Closing an energy window from both sides: 10 electrons in 8 orbitals of maleic anhydride with its C5–O6 bond stretched to 1.65 Å

Maleic anhydride (C₄H₂O₃, SMILES O=C1C=CC(=O)O1, with its heavy atoms numbered from the left), with its C5–O6 bond stretched from 1.19 to 1.65 Å. It lies in the xy plane. Bond lengths in Å: C4–C5 1.49. We keep 10 electrons in 8 localized RHF/6-31G orbitals, and freeze the other 40. Filled in the mean field: 1 = σ(C5–O6), 2 = σ(C4–C5), 3 = s(O6), 4 = pz(O6), 5 = p(O6). Empty: 6 = pz(C5), 7 = σ*(C4–C5), 8 = σ*(C5–O6).

H = Σ h_pq E_pq + ½ Σ (pq|rs)(E_pq E_rs − δ_qr E_ps), where E_pq = a_p†a_q + b_p†b_q, and a and b annihilate up and down electrons. Our bounds are for this finite model, defined by these rounded integrals, with h_pq = h_qp, (pq|rs) = (qp|rs) = (rs|pq) and all others zero. Repulsion integrals under 15 were replaced by their mean field. All energies are in millihartree.
h11 = −5018, h22 = −3883, h33 = −5851, h44 = −5018, h55 = −5235, h66 = −3682, h77 = −2841, h88 = −4881, h12 = −99, h13 = −368, h17 = 3, h18 = 678, h23 = 15, h25 = −23, h27 = 422, h28 = −218, h37 = 17, h38 = 186, h46 = 560, h57 = −141, h78 = 60
(11|11) = 648, (11|22) = 389, (11|33) = 490, (11|44) = 491, (11|55) = 497, (11|66) = 478, (11|77) = 394, (11|88) = 606, (22|22) = 712, (22|33) = 232, (22|44) = 265, (22|55) = 245, (22|66) = 463, (22|77) = 643, (22|88) = 345, (33|33) = 814, (33|44) = 678, (33|55) = 741, (33|66) = 335, (33|77) = 234, (33|88) = 632, (44|44) = 643, (44|55) = 628, (44|66) = 365, (44|77) = 265, (44|88) = 577, (55|55) = 755, (55|66) = 337, (55|77) = 247, (55|88) = 607, (66|66) = 522, (66|77) = 455, (66|88) = 439, (77|77) = 632, (77|88) = 349, (88|88) = 670
(13|13) = 41, (14|14) = 31, (15|15) = 24, (16|16) = 39, (17|17) = 20, (18|18) = 180, (26|26) = 32, (27|27) = 153, (28|28) = 15, (34|34) = 125, (35|35) = 144, (36|36) = 23, (38|38) = 96, (45|45) = 33, (46|46) = 84, (48|48) = 27, (58|58) = 29, (67|67) = 28, (68|68) = 28, (78|78) = 15
(11|13) = 42, (11|17) = 19, (11|18) = 28, (11|27) = −93, (11|28) = 26, (11|38) = −76, (22|17) = −33, (22|18) = 100, (22|27) = −15, (22|28) = −29, (22|38) = −39, (22|46) = 73, (22|57) = −19, (33|17) = 15, (33|18) = −193, (33|27) = −33, (33|28) = 38, (33|37) = −17, (33|38) = 41, (33|46) = −166, (33|57) = 41, (44|13) = 28, (44|18) = −132, (44|27) = −42, (44|28) = 32, (44|38) = −18, (44|46) = −132, (44|57) = 28, (55|13) = 31, (55|18) = −168, (55|27) = −35, (55|28) = 36, (55|46) = −138, (55|57) = 40, (66|12) = 16, (66|18) = 88, (66|27) = −102, (66|38) = −43, (66|46) = 54, (77|17) = −24, (77|18) = 102, (77|28) = −26, (77|38) = −39, (77|46) = 68, (77|57) = −19, (88|13) = 34, (88|17) = 18, (88|18) = −83, (88|27) = −77, (88|28) = 32, (88|38) = −50, (88|46) = −72, (88|57) = 20
(12|18) = 18, (12|27) = −15, (13|18) = −21, (13|38) = −58, (14|16) = 17, (14|34) = 25, (14|68) = 24, (15|35) = 26, (15|58) = −21, (16|26) = 22, (16|48) = 15, (16|67) = −17, (16|68) = 27, (17|78) = 15, (18|27) = −40, (18|28) = −16, (18|46) = 99, (18|57) = −21, (26|67) = −28, (26|68) = 15, (27|46) = −23, (27|78) = −18, (34|36) = −52, (35|58) = −18, (46|57) = −15

We want a narrow window on the energy E of the lowest singlet. Is the lower bound or the trial state more at fault? The variational 2-RDM (two-electron reduced density matrix) lower bound, or bootstrap, is a semidefinite program. Its unknowns are the one- and two-body moments (expectation values), and it minimizes ⟨H⟩ under conditions that the true state meets. The moments that it finds, the minimizer, need not be those of any state. They can be taken real, and averaged over spin rotations and the changes of orbitals' signs that leave H unchanged. We start with the sum rules ⟨N⟩ = 10, ⟨E_pq N⟩ = 10⟨E_pq⟩ and ⟨S²⟩ = 0, and with ⟨O†O⟩ ≥ 0 for every O that removes two electrons (the P condition), adds two (Q) or moves one (G). At each step we try further conditions, going on to larger ones, up to a limit, if none gains much. We shortlist them by their results, and from that list keep the cheapest that gains at least two thirds as much as the best. We then try some larger trial states, and take the smallest that would gain more than that condition did. As if full CI were out of reach, we allow at most 999 coefficients.

For orbital 1, say, α1 = a1†a1, β1 = b1†b1, α1′ = 1 − α1, n1 = E11, m1 = 2 − n1, S1 is its spin, and z1, s1 and d1 project on zero, single and double occupation. A configuration lists the number of electrons in each orbital. The upper bound comes from a cheap configuration-interaction (CI) trial state, here CI in the configurations 22222000, 12212101, 02222002, 20222020, 22202200, 22022002, 11222011 and 02222200, at −28681.376. Its main configurations, with their weights rounded down, are 22222000 95.4%, 12212101 2.1%, 02222002 1.1%, 20222020 0.50%, 22202200 0.33%, 22022002 0.20%. We start from the minimizer's likeliest configuration, and add others, now and later, in order of their gains in perturbation theory. Numbers are computed in floating point unless they are called proved. Proved bounds are rounded outwards. Unproved energies and gains can be off by 1 in their last digit, as we round them so that they add up. Working uses the printed numbers, an expectation value given without working uses the unrounded moments, and a 0 may be a small number rounded.

Step 1. P, Q and G give −28729.929, which leaves a gap of 48.553. We show a few of the moments, rounded, in units of 10⁻⁴. We mostly pick ones that differ a lot from the trial state's, or that a test below depends on.
moment | meaning | trial state | minimizer
m4 | holes in pz(O6) | 286 | 2051
n6 | electrons in pz(C5) | 313 | 2132
m2m4 | holes in σ(C4–C5) times holes in pz(O6) | 0 | 237
m2n6 | holes in σ(C4–C5) times electrons in pz(C5) | 0 | 345
m2n7 | holes in σ(C4–C5) times electrons in σ*(C4–C5) | 210 | 349
E64 | an electron from pz(O6) to pz(C5) | 0 | 3096
E81 | an electron from σ(C5–O6) to σ*(C5–O6) | 0 | −1925
Against the trial state, the minimizer changes the terms of H that move no electrons by +120.81. Among the others, it saves most on moving an electron from σ(C5–O6) to σ*(C5–O6) (−49.76), then an electron from pz(O6) to pz(C5) (−34.77), then two electrons from σ(C5–O6) and pz(O6) to pz(C5) and σ*(C5–O6) (−23.36).
With K = n6 + n7 + n8 electrons excited, ⟨K(K − 1)⟩/⟨K⟩ would be 1 for double excitations alone. It is 1.00 in the trial state and 1.20 in the minimizer, whose excitations come in larger bunches.

Erdahl's T1 condition is ⟨O†O + OO†⟩ ≥ 0 for any sum O of products of three annihilators. The three-body terms cancel. T2 is like T1, but for products of a creator followed by two annihilators. The negative eigenvalues of the whole T1 matrix, over spin orbitals, add up to −2373 in those units, with most weight on products of the orbitals 267 (14%), 148 (8%), 127 (7%) and 278 (4%). Those of T2 add up to −14692, led by 4†27 (3%), 6†18 (2%), 6†48 (2%) and 2†26 (2%).

To find the numbered tests, we scan thousands of simple inequalities at the minimizer, and pick a few that it breaks, favouring short ones with a large estimated gain.

(1) This tests the spins and occupations of σ(C4–C5), pz(O6) and σ*(C4–C5) with the T2 operators u = b4†a2b7 and v = b4†b2a7, writing (u,v) for ⟨u†v + vu†⟩.
(u,u) = ⟨α2β4′β7 + α2′β4β7′⟩ = ⟨α2′ − α2′β4′ − α2′β7 + β4′β7⟩ = 106 − 64 − 85 + 28 = −15, which is already impossible
(v,v) = ⟨β2β4′α7 + β2′β4α7′⟩ = ⟨β2′ − β2′β4′ − β2′α7 + β4′α7⟩ = 106 − 54 − 85 + 19 = −14, which is already impossible
(u,v) = ⟨−a2†b7†b2a7⟩ = −4
For O = u + v, (O,O) = −15 + (−14) + 2(−4) = −37, which is impossible. The trial state gives 0.

(2) X = α6 + α7 + β7 − α2′ − β2′ takes integer values, so X(X − 1) ≥ 0.
⟨½X(X − 1)⟩ = ⟨α2′ + β2′ + α2′β2′ − α2′α6 − β2′α6 − α2′α7 − β2′α7 − α2′β7 − β2′β7 + α6α7 + α6β7 + α7β7⟩ = 106 + 106 + 92 − 85 − 87 − 89 − 85 − 85 − 89 + 44 + 44 + 85 = −43, which is impossible. The trial state gives 0.

Braces limit O to some orbitals. Doublet or quartet limits O to that spin. We can ask that a few orbitals have a positive reduced density matrix, with only the electron numbers and spins that the other orbitals can complete. Its higher moments are new unknowns, shared with any other condition on those orbitals.
A condition's cost is its number of Lagrange multipliers: one for an equation or inequality, and r(r + 1)/2 for each spin block with r rows, which makes 6304 for P, Q and G. Its least eigenvalue is that of its matrix at the current minimizer, in the moments' units, with a row for each distinct product of operators. Its gain is the rise in the bound when we add it and solve again. A density matrix has a row for each allowed state. Higher moments are chosen to make the least eigenvalue as large as possible, even where kept conditions share them.
To search for good orbitals for a type of condition, we estimate the gains of many choices, solve with up to three of the most promising, and list the best. Other candidates may just take the orbitals of a numbered test. In all we solve with 9 conditions, and list 6.
condition | cost | least eigenvalue | gain
(1) alone | 1 | – | 0.176
T1 on {2,6,7} | 37 | −33 | 0.458
density matrix of {1,2,7} | 105 | −2.6 | 0.933
density matrix of {2,6,7} | 105 | −2.5 | 1.051
(2) for every choice of orbitals | 168 | – | 0.321
quartet T2 on {1,4,6,8} | 300 | −72 | 1.075
We keep the density matrix of {2,6,7}, and the gap falls to 47.502.

We can also lower the upper bound. The trial state has 10 coefficients, one for each spin-adapted configuration, and we try some with more.
trial state | coefficients | fall in energy
CI with a fixed number of electrons in each group of orbitals (2 in {1,8}, 2 in {2,7}, 2 in {3}, 2 in {4,6}, 2 in {5}) | 37 | 19.365
multireference CISD (up to two electrons moved from 22222000 or 12212101) | 423 | 32.271
CISDT (up to three electrons moved from 22222000) | 466 | 30.064
CI with at most two singly occupied orbitals | 476 | −11.006
We move to CI with a fixed number of electrons in each group of orbitals (2 in {1,8}, 2 in {2,7}, 2 in {3}, 2 in {4,6}, 2 in {5}), at −28700.741, and the gap falls to 28.137.

Step 2. The unit is now 10⁻⁵.
moment | meaning | trial state | minimizer
d7 | σ*(C4–C5) doubly occupied | 557 | 784
n6 | electrons in pz(C5) | 16463 | 21390
n8 | electrons in σ*(C5–O6) | 8335 | 12616
S5·S6 | spin correlation of p(O6) and pz(C5) | 0 | −366
E81 | an electron from σ(C5–O6) to σ*(C5–O6) | −18199 | −19487
⟨K(K − 1)⟩/⟨K⟩ is 1.09, against 0.78 in the trial state.

The negative eigenvalues of T1 add up to −19380, led by 267 (9%), 127 (8%), 168 (7%) and 468 (6%). Those of T2 add up to −120582, led by 4†18 (2%), 6†48 (2%), 4†16 (2%) and 6†46 (2%).

(3) X = β5′ + α6 + α7 − α5′ − β7 takes integer values, so X(X − 1) ≥ 0.
⟨½X(X − 1)⟩ = ⟨α5′ + β7 − α5′β5′ − α5′α6 + β5′α6 − α5′α7 + β5′α7 + α5′β7 − β5′β7 + α6α7 − α6β7 − α7β7⟩ = 488 + 893 − 227 − 371 + 127 − 267 + 186 + 186 − 267 + 276 − 308 − 784 = −68, which is impossible. The trial state gives 55.

(4) W = S5·S7 − 3 S1·S7 vanishes unless σ*(C4–C5) has an unpaired electron. If only orbital 5 has one too, W ≥ −¾, and if only 1 has, W ≥ −¾. If both have, W is −½ in the quartet and ½ ± ½√13 in the doublets. So, rounding down, W ≥ −(11/8) s7.
⟨(11/8) s7 + S5·S7 − 3 S1·S7⟩ = (11/8)(218) + (−122) − 3(119) ≈ −179, which is impossible. The trial state gives 192. Mixing in 179/371 ≈ 48% of the trial state would repair it, so alone it can close at most that much of the gap.

Three sets in braces give the orbitals for each of O's three factors.
We solve with 12 conditions, and list 8.
condition | cost | least eigenvalue | gain
(4) alone | 1 | – | 0.010
density matrix of {1,5,7} | 105 | −12 | 0.032
density matrix of {5,6,7} | 105 | −2.7 | 0.032
(3) for every choice of orbitals | 168 | – | 0.026
T1 on {7}{2,6,8}{1,2,5,6,8} | 276 | −295 | 1.065
quartet T2 on {1,4,6,8} | 300 | −681 | 1.048
T1 on {1,2,6,7,8} | 875 | −319 | 1.548
density matrix of {1,2,7,8} | 902 | −10 | 2.524
We keep the density matrix of {1,2,7,8}, and the gap falls to 25.613.

trial state | coefficients | fall in energy
the same CI with 22022002, 22112101, 12122002, 22202002, 02222200, 11222200, 22220002 and 12221011 added | 47 | 9.982
CISD (up to two electrons moved from 22222000) | 136 | 5.322
multireference CISD (up to two electrons moved from 22222000 or 22212100) | 262 | 10.358
multireference CISD (up to two electrons moved from 22222000, 22212100 or 12212101) | 447 | 13.755
We move to the same CI with 22022002, 22112101, 12122002, 22202002, 02222200, 11222200, 22220002 and 12221011 added, at −28710.723, and the gap falls to 15.631.

Step 3. The unit is now 10⁻⁴.
moment | meaning | trial state | minimizer
m4 | holes in pz(O6) | 1658 | 2051
n6 | electrons in pz(C5) | 1659 | 2127
z5 | p(O6) empty | 5 | 22
S5·S6 | spin correlation of p(O6) and pz(C5) | 0 | −37
E81 | an electron from σ(C5–O6) to σ*(C5–O6) | −1765 | −1964
Against the trial state, the minimizer changes the terms of H that move no electrons by +39.57. Among the others, it saves most on moving an electron from σ(C5–O6) to σ*(C5–O6) (−11.10), then an electron from pz(O6) to pz(C5) (−10.24), then two electrons from σ(C5–O6) and pz(O6) to pz(C5) and σ*(C5–O6) (−5.80).
⟨K(K − 1)⟩/⟨K⟩ is 1.01, against 0.80 in the trial state.

The negative eigenvalues of T1 add up to −1323, led by 267 (8%), 168 (7%), 146 (7%) and 468 (7%). Those of T2 add up to −8774, led by 4†18 (3%), 6†48 (3%), 6†46 (3%) and 8†46 (3%).

(5) This tests the amplitude for moving two electrons from p(O6) and pz(C5) to pz(O6) and σ*(C4–C5) with the T2 operators u = b5†a5a6, v = b5†a4a5 and w = b5†a4a7.
(u,u) = ⟨α5β5′α6 + α5′β5α6′⟩ = ⟨α5′ − α5′β5′ − α5′α6 + β5′α6⟩ = 47 − 22 − 36 + 11 = 0
(v,v) = ⟨α4α5β5′ + α4′α5′β5⟩ = ⟨β5′ + α4′α5′ − α4′β5′ − α5′β5′⟩ = 47 + 2 − 4 − 22 = 23
(w,w) = ⟨α4β5′α7 + α4′β5α7′⟩ = ⟨α4′ − α4′β5′ − α4′α7 + β5′α7⟩ = 1025 − 4 − 11 + 8 = 1018
(u,v) = ⟨a6†a4α5′ − a6†a4β5′⟩ = −3 − (−10) = 7
(u,w) = ⟨a4†a7†a6a5⟩ = 102
(v,w) = ⟨−a7†a5α4′ + a7†a5β5′⟩ = −32 + 2 = −30
For O = 9u − 3v − w, (O,O) = 81(0) + 9(23) + 1018 − 54(7) − 18(102) + 6(−30) = −1169, which is impossible. The trial state gives 631.

We solve with 10 conditions, and list 7.
condition | cost | least eigenvalue | gain
(5) with any coefficients | 6 | −13 | 0.098
T2 on {5}†{4,6}{5,7} | 46 | −13 | 0.098
T1 on {1,4,6,8} | 220 | −70 | 0.574
quartet T2 on {1,4,6,8} | 300 | −74 | 1.172
density matrices of {1,3,8}, {1,4,6} and {4,6,8} | 315 | −5.6 | 0.768
T1 on {1,2,6,7,8} | 875 | −11 | 0.282
T1 on {1,4,6}{2,6,7}{1,2,7,8} | 1396 | −57 | 1.583
We keep quartet T2 on {1,4,6,8}, and the gap falls to 14.459.

trial state | coefficients | fall in energy
the same CI with 11222002, 21212101, 22102201, 20222200, 22211110, 21202201, 22022200 and 12102202 added | 57 | 2.806
multireference CISD (up to two electrons moved from 22222000 or 22212100) | 262 | 0.376
CISDT (up to three electrons moved from 22222000) | 466 | 0.717
CISDTQ (up to four electrons moved from 22222000) | 901 | 4.736
We move to the same CI with 11222002, 21212101, 22102201, 20222200, 22211110, 21202201, 22022200 and 12102202 added, at −28713.529, and the gap falls to 11.653.

Step 4.
moment | meaning | trial state | minimizer
m5 | holes in p(O6) | 15 | 113
n6 | electrons in pz(C5) | 1768 | 2124
z5 | p(O6) empty | 5 | 23
S5·S6 | spin correlation of p(O6) and pz(C5) | 0 | −55
E81 | an electron from σ(C5–O6) to σ*(C5–O6) | −1816 | −2001
⟨K(K − 1)⟩/⟨K⟩ is 0.99, against 0.81 in the trial state.

The negative eigenvalues of T1 add up to −954, led by 267 (14%), 127 (9%), 168 (8%) and 247 (7%). Those of T2 add up to −6615, led by 4†18 (3%), 4†27 (3%), 6†18 (2%) and 6†46 (2%).

(6) W = 2 S5·S6 + S5·S7 vanishes unless p(O6) has an unpaired electron. If only orbital 6 has one too, W ≥ −3/2, and if only 7 has, W ≥ −¾. If both have, W is ¾ in the quartet and −¾ ± ½√3 in the doublets. So, rounding down, W ≥ −(13/8) s5.
⟨(13/8) s5 + 2 S5·S6 + S5·S7⟩ = (13/8)(66) + 2(−55) + (−19) = −21.75, which is impossible. The trial state gives 4.1. So alone it can close at most 21.75/25.85 ≈ 84% of the gap.

We solve with 10 conditions, and list 7.
condition | cost | least eigenvalue | gain
(6) alone | 1 | – | 0.040
density matrix of {1,3,8} | 105 | −0.26 | 0.228
density matrices of {1,3,8}, {2,5,7} and {5,6,7} | 315 | −0.82 | 0.620
(6) for every choice of orbitals | 336 | – | 0.040
T1 on {1,2,4,6,7} | 875 | −27 | 0.672
quartet T2 on {1,2,4,6,8} | 1275 | −38 | 1.213
T1 on {1,4,6}{2,6,7}{1,2,7,8} | 1396 | −29 | 1.119
We keep quartet T2 on {1,2,4,6,8}, and the gap falls to 10.440.

trial state | coefficients | fall in energy
the same CI with 12122200, 21222001 and 02211112 added | 61 | 0.532
the same CI with 12122200, 21222001, 02211112, 12212110, 22122001, 02222020, 20222002 and 12022201 added | 67 | 0.994
multireference CISD (up to two electrons moved from 22222000, 22212100 or 12212101) | 447 | 0.967
CISDTQ (up to four electrons moved from 22222000) | 901 | 1.930
We move to CISDTQ (up to four electrons moved from 22222000), at −28715.459, and the gap falls to 8.510.

Step 5. The unit is now 10⁻⁵.
moment | meaning | trial state | minimizer
n6 | electrons in pz(C5) | 18203 | 20892
z5 | p(O6) empty | 84 | 196
S5·S6 | spin correlation of p(O6) and pz(C5) | −2 | −365
E64 | an electron from pz(O6) to pz(C5) | 31294 | 31762
E81 | an electron from σ(C5–O6) to σ*(C5–O6) | −18879 | −20017
Against the trial state, the minimizer changes the terms of H that move no electrons by +23.77. Among the others, it saves most on moving an electron from σ(C5–O6) to σ*(C5–O6) (−7.50), then an electron from pz(O6) to pz(C5) (−4.70), then a pair from σ(C5–O6) to σ*(C5–O6) (−3.48).
⟨K(K − 1)⟩/⟨K⟩ is 0.95, against 0.81 in the trial state.

The negative eigenvalues of T1 add up to −6040, led by 267 (16%), 127 (11%), 278 (6%) and 247 (5%). Those of T2 add up to −44874, led by 6†46 (3%), 4†27 (3%), 4†18 (2%) and 4†46 (2%).

(7) This tests the amplitude for moving two electrons from p(O6) and pz(C5) to pz(O6) and σ*(C4–C5) with the T2 operators u = b5†a5a6, v = b4†a5a7 and w = b5†a4a7.
(u,u) = ⟨α5β5′α6 + α5′β5α6′⟩ = ⟨α5′ − α5′β5′ − α5′α6 + β5′α6⟩ = 453 − 196 − 348 + 105 = 14
(v,v) = ⟨β4′α5α7 + β4α5′α7′⟩ = ⟨α5′ − β4′α5′ + β4′α7 − α5′α7⟩ = 453 − 27 + 75 − 244 = 257
(w,w) = ⟨α4β5′α7 + α4′β5α7′⟩ = ⟨α4′ − α4′β5′ − α4′α7 + β5′α7⟩ = 10000 − 27 − 70 + 158 = 10061
(u,v) = ⟨−a7†b5†b4a6⟩ = 13
(u,w) = ⟨a4†a7†a6a5⟩ = 960
(v,w) = ⟨−a5†b5†b4a4⟩ = 312
For O = 11u + v − w, (O,O) = 121(14) + 257 + 10061 + 22(13) − 22(960) − 2(312) = −9446, which is impossible. The trial state gives 4189.

We solve with 11 conditions, and list 7.
condition | cost | least eigenvalue | gain
T2 on {4,5}†{4,5}{6,7} | 172 | −79 | 0.059
density matrix of {4,5,6,7} | 902 | −2.8 | 0.158
density matrix of {2,5,7,8} | 902 | −4.6 | 0.585
quartet T2 on {1,2,5,7,8} | 1275 | −145 | 0.413
T1 on {1,4,6}{2,6,7}{1,2,7,8} | 1396 | −217 | 0.636
T1 on {2,6,7}{2,4,6,7}{1,2,4,5,8} | 2269 | −224 | 0.857
T2 on {1,3,5,8} | 2380 | −31 | 0.105
We keep the density matrix of {2,5,7,8}, and the gap falls to 7.925.

trial state | coefficients | fall in energy
the same CI with 10202221, 00202222 and 01202212 added | 904 | 0.094
the same CI with 10202221, 00202222, 01202212, 02201212, 00212122, 20102221, 11102212 and 10202212 added | 910 | 0.139
The condition gained more, so the trial state stays.

We stop here, at our limit of five steps.

T2′ extends T2 by letting each of its two squares add its own single annihilators, on any of the same orbitals, to O.
These five additions cost 3484. Leaving out each addition in turn would lose 0.196, 1.089, 0.000, 1.147 and 0.585. So quartet T2 on {1,4,6,8} could now be dropped. For comparison, with the last trial state, P, Q and G would leave 6.419 with all of T1 at a cost of 15792, or 1.516 with all of T2′ at a cost of 164856.

For the conditions that we kept, the Lagrange multipliers write H as a constant plus terms with nonnegative expectation values (a sum-of-squares certificate, too long to print). Rounding them and the trial state, checking in exact arithmetic and rounding the result outwards proves −28723.385 ≤ E ≤ −28715.458.
Evaluating the certificate in the trial state shows where the remaining gap is, rounded so as to add up: 0.193 in P, 1.324 in Q, 4.406 in G, 0.243 in the density matrix of {2,6,7}, 0.493 in the density matrix of {1,2,7,8}, 1.058 in quartet T2 on {1,2,4,6,8} and 0.208 in the density matrix of {2,5,7,8}. The other condition has under 0.001. Full CI, which is affordable here, gives −28715.609, so 0.150 of the gap is the trial state's own error.